Laser alignment of diiodostannane at 1 GW/cm²

Treat diiodostannane (SMILES [I][SnH2][I]) as a rigid rotor with polarizabilities 23.1, 16.23 and 13.86 Å³ along its principal axes of inertia a, b and c (B3LYP/def2-SVPD), in a linearly polarized, nonresonant laser. With no angular momentum about the polarization, a state is a function of the polarization's direction n = (x, y, z) in that frame. In GHz, with L = −i n×∇ on the unit sphere, rounded rotational constants, a coupling of 0.3163 per Å³·GW/cm² and an isotropic shift dropped,

H = 2.41 L_x² + 0.398 L_y² + 0.343 L_z² − 2.92x² − 0.75y².

Ignoring nuclear spin, bound the ground level E, the distance δ to the lowest level that is odd under n → −n, and the alignment ⟨x²⟩. All claims are about this model, not about experiment.

Bounds, including derived ones, are rounded outwards (lower ones down, upper ones up). Percentages come from the printed numbers.

Write X = x², Y = y² and Z = z², so that X + Y + Z = 1. Since ‖(iL_x − w·yz)ψ‖² ≥ 0, L_x² ≥ w(Z − Y) − w²YZ for any real w, and cyclically for the other axes. The choices w = (−0.086, 1.98, −1.906) give

2.41 L_x² ≥ −0.20726(Z − Y) − 0.01782436YZ,
0.398 L_y² ≥ 0.78804(X − Z) − 1.5603192ZX,
0.343 L_z² ≥ −0.653758(Y − X) − 1.246062748XY,

so H ≥ U ≈ −1.4782X − 1.1965Y − 0.9953Z − 0.0178YZ − 1.5603ZX − 1.2461XY. A quadratic on a triangle is lowest at a corner, or at a stationary point of an edge or of the inside. The corners give −1.4782, −1.1965 and −0.9953, and the stationary points −1.6642 at (0.655, 0, 0.345) and −1.6648 at (0.613, 0.387, 0). Hence E ≥ −1.665, where the potential alone gives −2.92.

The table shows what each square is worth, with the other w's optimized again. If the w's add to zero, U is the local energy of the exponential of a quadratic form, as in Barta's method. Slack is the distance to the best upper bound below, −1.516320189, relative to the zero-point energy 1.40.

choice | bound | slack
all three free | −1.665 | 11%
sum zero: (−0.084, 2, −1.916) | −1.666 | 11%
without 2.41 L_x² | −1.672 | 11%
without 0.398 L_y² | −1.973 | 33%
without 0.343 L_z² | −1.925 | 29%

Here the third free parameter gains almost nothing over Barta's form.

From above, a constant has energy −3.67/3, so E ≤ −1.223, too high by 21% of the zero-point energy. To converge, keep the spherical harmonics of one parity up to degree J (Ritz's upper bound), and among the rest replace the potential by −2.92. That lowers H and leaves only degree J + 2 coupled, while higher degrees lie above 0.343(J + 4)(J + 5) − 2.92.

J (even, odd) | E | odd level | δ | time
0, 1 | [−1.77, −1.22] | [−1.32, −1.16] | [−0.10, 0.61] | 10 ms
2, 3 | [−1.5179, −1.5089] | [−1.2725, −1.2712] | [0.236, 0.247] | 10 ms
4, 5 | [−1.516323, −1.516292] | [−1.2723286, −1.2723264] | [0.243963, 0.243997] | 10 ms
6, 7 | [−1.516320220, −1.516320189] | [−1.2723284247, −1.2723284232] | [0.243991, 0.243992] | 20 ms

This passes the three squares at J = 2. Without the laser δ would be 0.741, so it is now 0.33 of that. E is concave in the coefficient 2.92 of −x², with slope −⟨x²⟩. It is at least −1.499469 at 2.89 and −1.533247 at 2.95, and at most −1.51632 midway. So (−1.499469 + 1.51632)/0.03 ≤ ⟨x²⟩ ≤ (−1.51632 + 1.533247)/0.03, and the a axis of diiodostannane has 0.5617 ≤ ⟨x²⟩ ≤ 0.5643. The last Ritz state has means (0.563, 0.222, 0.215) for (X, Y, Z), uncertified.

Gaps and ratios use the printed bounds unless stated. Intermediate decimals and uncertified values are each rounded from full precision.